Temple's bound or Lehmann's? 6 electrons in 6 orbitals of the molecule C=C(N=N)NC with its C1–C2 bond stretched to 3.40 Å

The molecule C₃H₇N₃ (SMILES C=C(N=N)NC, with its heavy atoms numbered from the left), with its C1–C2 bond stretched from 1.34 to 3.40 Å. Bond lengths in Å: C2–N5 1.39; C1–H7 1.07. We keep 6 electrons in 6 localized RHF/6-31G* orbitals, and freeze the other 40. Filled in the mean field: 1 = sp(C2), 2 = σ(C1–H7), 3 = p(C1). Empty: 4 = π*(C2–N5), 5 = σ*(C1–H7), 6 = p′(C1).
H = Σ h_pq E_pq + ½ Σ (pq|rs) (E_pq E_rs − δ_qr E_ps), where E_pq = a†_p↑ a_q↑ + a†_p↓ a_q↓. It is defined by these rounded integrals, in millihartree, with h_pq = h_qp and (pq|rs) = (qp|rs) = (rs|pq). Any others are small, and are set to zero.
h11 = −1770, h22 = −2627, h33 = −2091, h44 = −1298, h55 = −1687, h66 = −2205, h12 = −1, h13 = −1, h15 = −8, h16 = −57, h23 = −6, h25 = −220, h26 = 9, h34 = 15, h35 = −3, h36 = −4, h46 = 1, h56 = −107
(11|11) = 635, (11|22) = 164, (11|33) = 178, (11|44) = 501, (11|55) = 159, (11|66) = 210, (22|22) = 689, (22|33) = 481, (22|44) = 136, (22|55) = 640, (22|66) = 496, (33|33) = 544, (33|44) = 146, (33|55) = 455, (33|66) = 518, (44|44) = 551, (44|55) = 132, (44|66) = 166, (55|55) = 650, (55|66) = 474, (66|66) = 631
(14|14) = 62, (16|16) = 10, (23|23) = 51, (25|25) = 154, (26|26) = 51, (35|35) = 28, (36|36) = 32, (56|56) = 31
(11|14) = 3, (11|15) = −5, (11|16) = −50, (11|23) = 2, (11|25) = 17, (11|26) = 16, (11|34) = 5, (11|36) = 2, (11|56) = 4, (22|12) = −5, (22|15) = 7, (22|16) = 28, (22|25) = 18, (22|26) = −29, (22|34) = −8, (22|56) = 3, (33|15) = 2, (33|16) = 29, (33|23) = 2, (33|25) = 101, (33|34) = −9, (33|56) = −10, (44|14) = −13, (44|15) = −4, (44|16) = −41, (44|25) = 11, (44|26) = 11, (44|34) = 6, (44|56) = 3, (55|12) = −5, (55|15) = 7, (55|16) = 27, (55|25) = −22, (55|26) = −23, (55|34) = −7, (55|56) = 3, (66|12) = 2, (66|15) = 2, (66|16) = 37, (66|25) = 117, (66|26) = 18, (66|34) = −8, (66|56) = −4
(12|25) = 3, (12|26) = 4, (12|56) = 2, (13|14) = 2, (13|36) = 3, (14|23) = 2, (14|46) = −7, (15|25) = −3, (15|56) = 2, (16|25) = 7, (16|26) = 2, (23|35) = 32, (23|36) = 9, (25|26) = 17, (25|34) = −2, (25|56) = −4, (26|56) = 31, (35|36) = 5

The aim is a narrow proved window on the lowest singlet level. The exact low levels and their states were computed first, by diagonalization. No proof relies on them, but they were used to pose the problem, and help to choose where to start, which bounds to try or keep and when to stop. A ket such as |22u00d⟩ is the normalized, spin-adapted configuration with those occupations n1, n2, …, where u and d are single electrons that raise and lower the running spin by ½ (Condon–Shortley phases, creators in orbital order). Numbers are shown rounded, so 0.00 need not be exactly zero, and bounds are rounded outwards. Any number whose inputs aren't all shown comes from unrounded values, and a list of the lowest or largest may stop within a tie.

Setting up
E₁ ≤ E₂ ≤ … are the levels of H on the 175 singlet configurations of 6 electrons.
Measure energies from ⟨22u00d|H|22u00d⟩ = −7942. The mean field of |22u00d⟩, F_pq = h_pq + Σ_r n_r [(pq|rr) − ½(pr|rq)], has F11 = −424, F22 = −684, F33 = −50, F44 = 226, F55 = 656.5, F66 = −36.5, F16 = −9, F25 = 18.5, F26 = 16.5 and F56 = −124.5, with the rest at most 5.5 in size.
The lowest diagonal energies:
  |22u00d⟩ at 0
  ⟨222000|H|222000⟩ = F33 − F66 + ½(33|33) + ½(66|66) − (33|66) − (36|36) = −50 + 36.5 + ½·544 + ½·631 − 518 − 32 = 24 (p′(C1) → p(C1))
  ⟨220002|H|220002⟩ = F66 − F33 + ½(33|33) + ½(66|66) − (33|66) − (36|36) = −36.5 + 50 + ½·544 + ½·631 − 518 − 32 = 51 (p(C1) → p′(C1))
  |u2du0d⟩ at 132

A trial state for E₁
Let ψ be the normalized lowest state in a trial space of selected configurations, with the mean μ (an upper bound), the residual r = (H − μ)ψ and the variance σ² = |r|². Select |22u00d⟩. Then μ = 0.0 and σ² = 42200. Adding a configuration f, with residual r and Δ = H_ff − μ, should lower μ by the second-order gain √(Δ²/4 + r²) − Δ/2 ≈ r²/Δ. Each addition cancels its share of σ², but brings new residuals.
Candidates to add:
  |22u0d0⟩ (p′(C1) → σ*): r = −115, Δ = 544, gain 23, share 31%
  |20u02d⟩ (σ² → σ*²): r = 154, Δ = 1768, gain 13, share 56%
  |02u20d⟩ (sp(C2)² → π*²): r = 62, Δ = 606, gain 6.3, share 9%
Add |22u0d0⟩ and |20u02d⟩, the best two of these for μ. Then μ = −35.4 and σ² = 6540. If the first level is E and the second is at least β > μ, then ⟨(H − E)(H − β)⟩ ≥ 0 gives Temple's bound E ≥ μ − σ²/(β − μ), whose last term is the loss.

How many states to follow
The eigenvalues θ₁ ≤ θ₂ ≤ … of H in a trial space of selected configurations (Ritz values) bound the levels from above. Their unit vectors φ_k, with the largest coefficient positive, have residuals r_k = (H − θ_k)φ_k outside that space. Select |22u00d⟩, |222000⟩, |220002⟩, |u2du0d⟩, |u20d02⟩, |22u0d0⟩, |20u02d⟩ and |u2ud0d⟩. Their matrix's lower triangle:
  |22u00d⟩: 0
  |222000⟩: 0, 24
  |220002⟩: 0, 32, 51
  |u2du0d⟩: −2.1, 0, 0, 132
  |u20d02⟩: 0, 0, 4.2, 1.4, 317
  |22u0d0⟩: −115, −4.2, 0, 0, 0, 544
  |20u02d⟩: 154, 0, 0, 0, 0, −17, 1768
  |u2ud0d⟩: −3.7, 0, 0, 72.7, 2.45, 0, 0, 236
The lowest Ritz values are −35.5, 2.7, 72.2, 94.6, 273.3 and 317.25, and |r₁|² = 6570. As no β can pass θ₂, Temple's bound for φ₁ must lose at least 6570/38 = 170. Lehmann's bound is Temple's for m states at once. If level m + 1 is at least β > θ_m, then levels 1 to m are at least the eigenvalues, in order, of the matrix L_kl = θ_k δ_kl − r_k·r_l/√((β − θ_k)(β − θ_l)).
Up to E₅, the exact levels have gaps of over 25 above E₂ and E₄. A proof was sought for each. To show Lehmann's bound, the gap above E₄ was picked, by comparing the results for two or more states. So follow four states.

A lower bound on E₅
Gershgorin's theorem, with positive weights w, comes from a square (w_g c_f ± w_f c_g)² in the amplitudes of each two coupled configurations. Outside a chosen model space, it puts H above the diagonal matrix G_f = H_ff − R_f/w_f, with R_f = Σ |H_fg| w_g over the others outside. If the model space has m configurations, then by min-max level m + 1 is at least the lowest row G_f.
Take |22u00d⟩, |220002⟩, |222000⟩ and |u2du0d⟩ as the model space. Equal weights give:
  |u2ud0d⟩: 236 − (154 to |u0ud2d⟩ + 118.5 to |u2udd0⟩ + 73 to |22ud00⟩ + 251 to 38 others) = −360.5
  |u22d00⟩: 304 − (154 to |u02d20⟩ + 51 to |u02d02⟩ + 32 to |u20d02⟩ + 146 to 26 others) = −79
  |u20d02⟩: 317 − (163 to |u20dud⟩ + 154 to |u00d22⟩ + 51 to |u02d02⟩ + 270 to 28 others) = −321
The other 168 rows are at least −320. So E₅ ≥ −361. No weights can lift every row above a configuration's second-order energy, the lowest root of t = H_ff − Σ H_fg²/(H_gg − t), since each neighbour g needs w_g ≥ |H_fg| w_f/(H_gg − t). The lowest root, for |u2ud0d⟩, is t = 236 − 73²/(364 − t) − 118.5²/(784 − t) − 154²/(2006 − t) − … = 168. The true limit for weights is 144 (computed), the lowest level outside the model space if every coupling is made negative. To reach a target t, start at w = 1 and keep raising each weight to the first whole number above R_f/(H_ff − t).
Take the target t = 140, which bisection finds to be the highest multiple of 10 that weights of up to 200 reach. 20 rows fall short, the worst needing 596/96 = 6.2 for |u2ud0d⟩, 638/177 = 3.6 for |u20d02⟩ and 576/214 = 2.7 for |220u0d⟩. The weights settle at 161 for |u2ud0d⟩; 75 for |22ud00⟩; 39 for |u2udd0⟩; 25 for |u20d02⟩; 24 for |udud02⟩; 20 for |ududud⟩; 17 for |u2200d⟩; 2 to 16 for 86 more; 1 elsewhere. For example:
  |u2ud0d⟩: 236 − (73.5·75 to |22ud00⟩ + 118.5·39 to |u2udd0⟩ + 5255 to 39 others)/161 = 140
  |22ud00⟩: 364 − (73.5·161 to |u2ud0d⟩ + 154·9 to |20ud20⟩ + 3575 to 22 others)/75 = 140
So E₅ ≥ 140.

Trial states for E₁
Select |22u00d⟩, |222000⟩, |220002⟩, |u2du0d⟩, |u20d02⟩, |22u0d0⟩, |20u02d⟩ and |u2ud0d⟩, and follow four states. Then θ = (−35.5, 2.7, 72.2, 94.6) and |r|² = (6570, 38400, 53500, 53600). Here φ₁ = 0.98|22u00d⟩ + 0.19|22u0d0⟩ − 0.08|20u02d⟩ + 0.02|222000⟩ + …; φ₂ = 0.83|222000⟩ − 0.55|220002⟩ − 0.02|22u00d⟩ + 0.01|u20d02⟩ + …; φ₃ = 0.83|220002⟩ + 0.55|222000⟩ − 0.01|u20d02⟩ + …; φ₄ = 0.89|u2du0d⟩ − 0.46|u2ud0d⟩ + …. With β = 140, L11 = −35.48 − 6570/175.5 = −73, L22 = 2.7 − 38440/137.3 = −277.3, L33 = 72.17 − 53502/67.83 = −716.6, L44 = 94.6 − 53600/45.4 = −1086, L13 = −393/√(175.5·67.83) = −3.6, L23 = 12030/√(137.3·67.83) = 125 and L34 = 248/√(67.83·45.4) = 4.5. The other entries are no larger than the last three. Its eigenvalues give E₁ ≥ −1090, E₂ ≥ −750, E₃ ≥ −245 and E₄ ≥ −73. From here, aim for a window of at most 10 on E₁.
Large residuals:
  |22ud00⟩: H_ff = 364, r₁ = 0.53, r₂ = −2.4, r₃ = −1.6, r₄ = 0.89·57 + 0.46·73 − 0.0015 + 0.0000066·2.8 = 84
  |2200ud⟩: H_ff = 536, r₁ = −1.8, r₂ = 95, r₃ = −0.83·161 + 0.55·7.1 + 0.0050·3 = −130, r₄ = 0.01
  |202020⟩: H_ff = 1787, r₁ = 2.6, r₂ = 0.83·154 = 128, r₃ = 85, r₄ = 0.00
  |u2udd0⟩: H_ff = 784, r₁ = −2.0, r₂ = 0.03, r₃ = −0.02, r₄ = 0.46·118.5 + 0.89·4.3 + 0.00038·3.7 = 58
  |u2dud0⟩: H_ff = 694, r₁ = −1.3, r₂ = 0.02, r₃ = −0.02, r₄ = −0.89·123.5 − 0.46·4.3 + 0.00038·2.1 = −112
  |ududud⟩: H_ff = 957, r₁ = −0.01, r₂ = 0.00, r₃ = 0.00, r₄ = 0.89·38 + 0.46·26 = 46
  |u0ud2d⟩: H_ff = 2006, r₁ = 2.0, r₂ = −0.05, r₃ = 0.01, r₄ = −0.457·154 − 0.00013·3.7 = −70
  |u0du2d⟩: H_ff = 1902, r₁ = 1.3, r₂ = −0.04, r₃ = 0.01, r₄ = 0.89·154 − 0.00013·2.1 = 137
  |02u20d⟩: H_ff = 606, r₁ = 0.978·62 + 0.011·16 + 0.0075·9.2 = 61, r₂ = −1.2, r₃ = −0.31, r₄ = 0.80
This step's goal is to bring the window on E₁ below 9.2. Steps of up to six configurations were tried, but the best of each size falls short of that, so settle for a smaller one. Add |2200ud⟩, |202020⟩, |u2dud0⟩ and |u0du2d⟩, the best four of these for the window on E₁. Then θ = (−35.5, −26.4, 39.3, 64.0) and |r|² = (6570, 19200, 20400, 22300). With β = 140, L11 = −35.5 − 6570/175.5 = −73, L22 = −26.4 − 19200/166 = −142, L33 = 39.3 − 20400/101 = −163, L44 = 64.0 − 22300/76.0 = −229, L13 = −370/√(175.5·101) = −2.8, L23 = −11300/√(166·101) = −87 and L34 = 220/√(101·76.0) = 2.5. The other entries are no larger than the last three. Its eigenvalues give E₁ ≥ −241, E₂ ≥ −229, E₃ ≥ −73 and E₄ ≥ −65. Choosing by |r₄| gives θ = (−35.5, 2.7, 40.8, 72.2), |r|² = (6560, 38400, 15100, 53500), E₁ ≥ −750.
Large residuals:
  |22ud00⟩: H_ff = 364, r₁ = 0.79, r₂ = 1.9, r₃ = −2.1, r₄ = 80
  |2u002d⟩: H_ff = 1445, r₁ = 1.5, r₂ = 34, r₃ = 29, r₄ = 0.10
  |2u00d2⟩: H_ff = 1062, r₁ = 0.65, r₂ = 32, r₃ = 28, r₄ = 0.00
  |2020ud⟩: H_ff = 1338, r₁ = 0.44, r₂ = −14, r₃ = 39, r₄ = 0.00
  |202002⟩: H_ff = 1160, r₁ = 1.1, r₂ = 4.8, r₃ = 68, r₄ = 0.00
  |200022⟩: H_ff = 1824, r₁ = 2.2, r₂ = 107, r₃ = 90, r₄ = 0.01
  |022200⟩: H_ff = 644, r₁ = 0.31, r₂ = −41, r₃ = 46, r₄ = 0.00
  |02u20d⟩: H_ff = 606, r₁ = 61, r₂ = −0.57, r₃ = −1.0, r₄ = 1.8
  |020202⟩: H_ff = 643, r₁ = 1.0, r₂ = 45, r₃ = 39, r₄ = 0.03
This step's goal is to bring the window on E₁ below 9.2. Steps of up to six configurations were tried, but the best of each size falls short of that, so settle for a smaller one. Add |22ud00⟩, |2u00d2⟩, |202002⟩, |200022⟩ and |02u20d⟩, the best five of these for the window on E₁. Then θ = (−41.2, −34.2, 30.6, 43.4) and |r|² = (3650, 6170, 7430, 19200). With β = 140, L11 = −41.2 − 3650/181 = −61.4, L22 = −34.2 − 6170/174 = −69.7, L33 = 30.6 − 7430/109.4 = −37, L44 = 43.4 − 19200/96.6 = −155, L13 = −174/√(181·109.4) = −1.2, L14 = 192/√(181·96.6) = 1.5 and L34 = 656/√(109.4·96.6) = 6.4. The other entries are no larger than the last three. Its eigenvalues give E₁ ≥ −156, E₂ ≥ −70, E₃ ≥ −62 and E₄ ≥ −37. Choosing by |r₂| gives θ = (−40.4, −35.5, 28.4, 64.0), |r|² = (2710, 6550, 7240, 22300), E₁ ≥ −230. Choosing by |r₃| gives θ = (−38.8, −35.5, 23.5, 64.0), |r|² = (4820, 6540, 2860, 22300), E₁ ≥ −230.
The largest |r| are 70 on |u0ud2d⟩, 68 on |u2udd0⟩ and 50 on |2020ud⟩. Totals above each cut:
  above 30: nine configurations, gain 0.71, 5.4, 8.0, 13, share 29%, 60%, 85%, 76%
  above 20: 18 configurations, gain 1.8, 7.3, 8.7, 16, share 62%, 91%, 94%, 89%
  above 10: 30 configurations, gain 2.9, 7.5, 8.8, 18, share 93%, 95%, 96%, 97%
  above 5: 47 configurations, gain 3.2, 7.7, 9.0, 19, share 98%, 99%, 99%, 99.4%
Here the gains are second-order estimates, and the shares are parts of |r|², for each state in turn. This step's goal is to bring the window on E₁ below 9.2. Of the cuts on |r| that were tried (50, 30, 20 and 10), take the highest that meets the goal. Add all above 20, and then any whose new residuals are above it, which takes the trial space from 17 to 38 configurations. Then θ = (−43.2, −42.3, 21.2, 23.5) and |r|² = (1300, 995, 1080, 1750). With β = 140, L11 = −43.18 − 1297.6/183.2 = −50.26, L22 = −42.3 − 995/182 = −47.8, L33 = 21.238 − 1075.3/118.76 = 12.18, L44 = 23.51 − 1752/116.5 = 8.47, L23 = −92.8/√(182·118.76) = −0.63, L24 = 85.4/√(182·116.5) = 0.59 and L34 = 341/√(118.76·116.5) = 2.9. The other entries are no larger than the last three. Its eigenvalues give E₁ ≥ −50.3, E₂ ≥ −47.8, E₃ ≥ 6.8 and E₄ ≥ 13.7.

Result
Here φ₁ = 0.93|22u00d⟩ + 0.24|220002⟩ + 0.19|22u0d0⟩ − 0.16|222000⟩ + …; φ₂ = 0.74|220002⟩ − 0.55|222000⟩ − 0.29|22u00d⟩ + 0.22|2200ud⟩ + …; φ₃ = 0.77|222000⟩ + 0.52|220002⟩ − 0.23|u2du0d⟩ + 0.16|2200ud⟩ + …; φ₄ = 0.77|u2du0d⟩ − 0.45|u2ud0d⟩ − 0.24|22ud00⟩ + 0.24|222000⟩ + ….
So E₁ lies in [−50.3, −43.1], a window of 7.2. Also E₂ lies in [−47.8, −42.3], E₃ lies in [6.8, 21.3] and E₄ lies in [13.7, 23.6]. Diagonalization gives E₁ = −44.5, E₂ = −43.123, E₃ = 20.0, E₄ = 21.7 and E₅ = 214 (computed). Even with the exact E₂ as β, Temple's bound for φ₁ would lose 1300/0.057 = 23000.
The bootstrap bounds an operator from below by writing it, at fixed electron number and spin, as a constant plus spin-summed squares |O|² = O†O of combinations of aa, a†a† or a†a (the P, Q and G conditions). Its certificates are checked exactly but not printed. The bootstrap of H itself was also solved along the way, and gives the unused bound E₁ ≥ −46.2, which is tighter than the −50.3 used above.